Bose–Bose mixture on the square tube at filling 1/4 + 1/4

Each site of the infinite square tube (four legs, joined by a ring of rungs at every step) holds any number of bosons a and b, with n = n_a + n_b. A site has 2 leg bonds and 2 rung bonds.
H = −Σ_leg K_ij − 3 Σ_rung K_ij + Σ u_i, with K_ij = a_i†a_j + b_i†b_j + h.c. and u = 6n_a(n_a − 1) + 6n_b(n_b − 1) + 6n_a n_b.
Bound e, the lowest energy per site at mean density ⟨n_a⟩ = 1/4 and ⟨n_b⟩ = 1/4.

Bounds and percentage ranges are rounded outwards (lower ends down, upper ends up). Gaps and other percentages come from the printed numbers.

Anderson's bound writes H as a sum of overlapping cluster Hamiltonians h, each at least its lowest level. A chemical potential handles the density: replacing u by v = u + 5.3n shifts e by 2.65. Each h conserves N = Σ n, so small N can be diagonalized (levels at or near the minimum are rounded down, to certified floors). For the tail of large N, h is bounded by a sum of one-site floors, since ±K_ij ≤ n_i + n_j, and minimizing over the composition gives u ≥ (9/2)n² − 6n.
A leg bond has h = −K₁₂ + (1/8)(v₁ + v₂). On |a, b⟩, |ab, 0⟩ (symmetrized) it is [1.325, −2; −2, 2.075]. For N = 0…3 the lowest levels, with their (N_a, N_b), are 0, −0.3376 (1, 0), −0.335 (1, 1), 0.314 (2, 1). For whole n the floor is 0.5625n² − 1.0875n ≥ 0.6n − 1.125 on each end, so h ≥ 0.6N − 2.25, which is at least 0.15 from N = 4 on.
A rung bond has 3 times the h of a leg bond.
So e ≥ −2.65 − 0.3376 − 1.0128 ≥ −4.001.

For the star of bonds around a site, let h be 0.54u + 2.87n at the centre, plus the mean of 0.14u + 0.5n − K over its 2 leg neighbours, plus the mean of 0.32u + 2.12n − 3K over its 2 rung neighbours. For N = 0…5 the lowest levels, with their (N_a, N_b), are 0, −0.55 (1, 0), −0.8306 (1, 1), −0.8304 (2, 1), −0.697 (2, 2), −0.331 (3, 2), and none is below 0.178 from there to N = 10. For whole n the floor is 2.43n² − 4.37n ≥ n − 2.94 on the centre, 0.315n² − 0.67n ≥ n − 2.175 on each of 2 tips and 0.72n² − 1.4n ≥ n − 1.92 on each of 2 tips, so h ≥ N − 11.13, which is at least −0.13 from N = 11 on. The stars add up to H with u replaced by u + 5.49n, so e ≥ −2.745 − 0.8306 ≥ −3.576.

Trial states bound e from above. The best Gutzwiller product of one-site states that was found has probabilities P(0), P(1), … ≈ 0.559, 0.385, 0.054, 0.002, <0.001, … with |⟨a⟩| = 0.49 and |⟨b⟩| = 0.49. From its unrounded amplitudes, on-site energy 0.508 and hopping −3.764 give e ≤ −3.256. Products of clusters of 2 sites, holding 1/2 of the rung bonds, give −3.283. Matrix-product states of bond dimension 2, 4 and 8 give −3.341, −3.363 and −3.375.

In the table, a cluster's bonds first have equal weights within a class, each with its share of its ends. Then each u, n_a, n_b and bond gets its own weight. The chemical potential is optimized for every entry. Sectors up to the listed N are certified one by one, on symmetric states, which hold the lowest level by Perron–Frobenius. Gaps from the reweighted bounds to −3.375 are relative to T = 3.78, the size of the hopping energy in the matrix-product state.
clusters | sites | N ≤ | states in the largest sector | e ≥ (equal) | e ≥ (reweighted) | gap | seconds
bonds | 2, 2 | 18 | 50 | −4.001 | −4.001 | 17% | 2
pairs of adjacent bonds of one class | 3, 3 | 7 | 78 | −3.725 | −3.724 | 9.2% | 0.7
4-rings | 4, 4 | 8 | 313 | −3.701 | −3.701 | 8.6% | 1
stars | 5 | 10 | 4556 | −3.595 | −3.576 | 5.3% | 3

Once averaged over the lattice's symmetries, a state has the same ⟨n⟩, ⟨u⟩ and ⟨K⟩ throughout each class, and reweighting exploits that. The optimum of the equally weighted stars has these uncertified averages:
part | averages | its best share of the class's u or K
α: 1 site of degree 4 | ⟨n⟩ = 0.53, ⟨u⟩ = 0.33 | 0.55
β: 2 sites of degree 1 | ⟨n⟩ = 0.33, ⟨u⟩ = 0.14 | 0.14
γ: 2 sites of degree 1 | ⟨n⟩ = 0.51, ⟨u⟩ = 0.28 | 0.31
2 leg bonds α–β | ⟨K⟩ = 0.80 | 1.00
2 rung bonds α–γ | ⟨K⟩ = 1.03 | 1.00
After reweighting, ⟨u⟩ = 0.31 on sites, ⟨K⟩ = 0.94 on leg bonds and ⟨K⟩ = 0.98 on rung bonds. Leaving the weights of n or of u unoptimized gives −3.590 or −3.577. With all weights free, also making equivalent sites agree on every P(n) up to n = 4 gives −3.574. At the reweighted optimum (−3.576) the 5-site cluster has N = 2 and 3 with weights 0.50 and 0.50, and P(n) ≈ 0.545, 0.411, 0.044, <0.001, … on a site of degree 4, against 0.550, 0.401, 0.048, 0.001, <0.001, … in the matrix-product state. Thus −3.574 ≤ e ≤ −3.375, and the Gutzwiller bound is too high by 3.1% to 8.5% of T.

With the hopping scaled by s, using reweighted 4-rings:
s | e ≥ | Gutzwiller e ≤
1/4 | −0.823 | −0.625
1/2 | −1.755 | −1.435
3/4 | −2.721 | −2.327
5/4 | −4.688 | −4.205
3/2 | −5.678 | −5.167
2 | −7.666 | −7.114
As e is concave in s, the true hopping energy at s = 1 is at least (−7.666 + 3.375)/1 = −4.291 and at most (−3.375 + 0.823)/0.75 < −3.402.